Ground-state bootstrap of a Kerr oscillator with one-, two- and three-photon driving

A bosonic mode a has, with no cut-off on the number of quanta,
  H = a†²a² − 2a†a + 0.25(a† + a) + 0.5(a†² + a²) + 0.25(a†³ + a³).
Bound its lowest eigenvalue E₀ on both sides.

Bounds, including derived ones, are rounded outwards (lower ones down, upper ones up). Widths and growth factors come from the printed numbers, and keep two significant digits.

Means are taken in a ground state, averaged over complex conjugation, so they are real. The equation of motion is
  [a, H] = 2a†a² + 0.75a†² + a† − 2a + 0.25
For y(m, n) = ⟨a†ᵐaⁿ⟩, stationarity is the recursion
  2(m − n) y(m + 1, n + 1) − 0.75n y(m + 2, n − 1) + 0.75m y(m − 1, n + 2) − n y(m + 1, n − 1) + (m − n)(m + n − 3) y(m, n) + m y(m − 1, n + 1) − 0.75n(n − 1) y(m + 1, n − 2) − 0.25n y(m, n − 1) + 0.25m y(m − 1, n) + 0.75m(m − 1) y(m − 2, n + 1) − 0.5n(n − 1) y(m, n − 2) + 0.5m(m − 1) y(m − 2, n) − 0.25n(n − 2)(n − 1) y(m, n − 3) + 0.25m(m − 2)(m − 1) y(m − 3, n) = 0
Some of its first cases, as ⟨[O, H]⟩ = 0, are
  O = a: 2⟨a†a²⟩ + 0.75⟨a²⟩ − ⟨a⟩ + 0.25 = 0
  O = a²: 4⟨a†a³⟩ + 1.5⟨a†a²⟩ − 2⟨a²⟩ + 2⟨a†a⟩ + 2⟨a⟩ + 1 = 0
  O = a†a²: 2⟨a†²a³⟩ − 0.75⟨a⁴⟩ + 1.5⟨a†a³⟩ − ⟨a³⟩ + 2⟨a†a²⟩ + 1.25⟨a²⟩ + 0.5⟨a†a⟩ + ⟨a⟩ = 0
  O = a³: 6⟨a†a⁴⟩ + 2.25⟨a†²a²⟩ + 3⟨a†a²⟩ + 0.75⟨a²⟩ + 4.5⟨a†a⟩ + 3⟨a⟩ + 1.5 = 0
No operator lowers the ground energy, so ⟨O†[H, O]⟩ ≥ 0:
  O = a: −2⟨a†²a²⟩ − 0.75⟨a³⟩ − ⟨a²⟩ + 2⟨a†a⟩ − 0.25⟨a⟩ ≥ 0
  O = a†: 2⟨a†²a²⟩ + 0.75⟨a³⟩ + ⟨a²⟩ + 2⟨a†a⟩ + 0.25⟨a⟩ − 2 ≥ 0
  O = a†a: −2.25⟨a³⟩ − 2⟨a²⟩ − 0.25⟨a⟩ ≥ 0
  O = a²: −4⟨a†³a³⟩ − 1.5⟨a†a⁴⟩ − 2⟨a†a³⟩ + 2⟨a†²a²⟩ − 1.5⟨a³⟩ − 0.5⟨a†a²⟩ − ⟨a²⟩ ≥ 0
  O = a†²: 4⟨a†³a³⟩ + 1.5⟨a†a⁴⟩ + 2⟨a†a³⟩ + 22⟨a†²a²⟩ + 4.5⟨a³⟩ + 0.5⟨a†a²⟩ + 5⟨a²⟩ + 16⟨a†a⟩ + ⟨a⟩ − 4 ≥ 0

For a short certificate, H equals −4.1 + v†Gv, where the positive pivots of G's Gaussian elimination show that it is a sum of squares:
  v = (a², a†a, a, a†, 1), G = [0.413, 0, −0.0087, 0.25, 0.502; 0, 0.587, 0.0247, −0.016, −1.38; −0.0087, 0.0247, 0.015, −0.002, −0.0725; 0.25, −0.016, −0.002, 0.158, 0.3385; 0.502, −1.38, −0.0725, 0.3385, 3.942], pivots ≈ 0.41, 0.59, 0.014, 0.0051, 0.086
So E₀ ≥ −4.1.

By themselves, squares O†O with O above degree 2 add nothing, since their leading terms can't cancel. They count in the rows that impose both ⟨O†O⟩ ≥ 0 and ⟨O†[H, O]⟩ ≥ 0. The table has the least and greatest ⟨H⟩ that the constraints allow, for all O up to a degree, from exactly checked semidefinite duals. The width between them is relative to 0.358, the best upper bound's gain over the best coherent state, whose energy is about −2.601.

constraints | free moments | lower | upper | width | seconds
squares only | 8 | −3.619 | none | — | 0.01
both, degree 2 | 8 | −3.619 | −0.904 | 7.6 | 0.02
both, degree 3 | 11 | −3.146 | −1.897 | 3.5 | 0.04
both, degree 4 | 14 | −2.95866388 | −2.865 | 0.26 | 0.07
both, degree 5 | 17 | −2.958662894 | −2.9530 | 0.016 | 0.1
both, degree 6 | 20 | −2.958662894 | −2.958662893 | 2.8×10⁻⁹ | 0.4

A trial state with 70 oscillator states gives E₀ ≤ −2.958662893. With constraints left out at degree 5, and a looser tolerance that alone can cost up to 4×10⁻⁹, each bound's distance from the opposite end of the best interval, [−2.958662894, −2.958662893], grows by the factor in brackets:

restriction | lower | upper
O above degree 2 only annihilates | −3.050 (×9.1×10⁷) | −1.882 (×190)
O above degree 2 has at most one creation operator | −2.9586688 (×5900) | −2.909 (×8.8)
⟨O†[H, O]⟩ ≥ 0 only to degree 4, stationarity kept | −2.958662901 (×8.0) | −2.933 (×4.5)
⟨O†O⟩ only to degree 4 | −2.95866309 (×200) | −2.938 (×3.6)

With ⟨H⟩ at most the trial state's energy, the constraints bound other means, beside uncertified values.

mean of | certified at degree 5 | an optimum with squares only
a†a | [2.08585, 2.08586] | 2.13
a†²a² | [3.02486, 3.02487] | 2.69
a† + a | [0.13683, 0.13684] | 0.11
a†² + a² | [−2.42902, −2.42901] | −1.68

The best coherent state, rounded to a = 0.4 − 1.3i, gives E₀ ≤ −2.589. On the Fock states |0⟩, |1⟩, |2⟩, |4⟩, |5⟩,
  H = [0, 0.25, 0.5√2, 0, 0; 0.25, −2, 0.25√2, 0.5√6, 0; 0.5√2, 0.25√2, −2, √3, 0.5√15; 0, 0.5√6, √3, 4, 0.25√5; 0, 0, 0.5√15, 0.25√5, 10],
and the vector (−0.25, 0.01, 1, −0.24, −0.14) gives E₀ ≤ −2.863. The ratio ⟨a†²a²⟩/⟨a†a⟩² is in [0.6952, 0.6953], so the number distribution is narrower than Poisson's.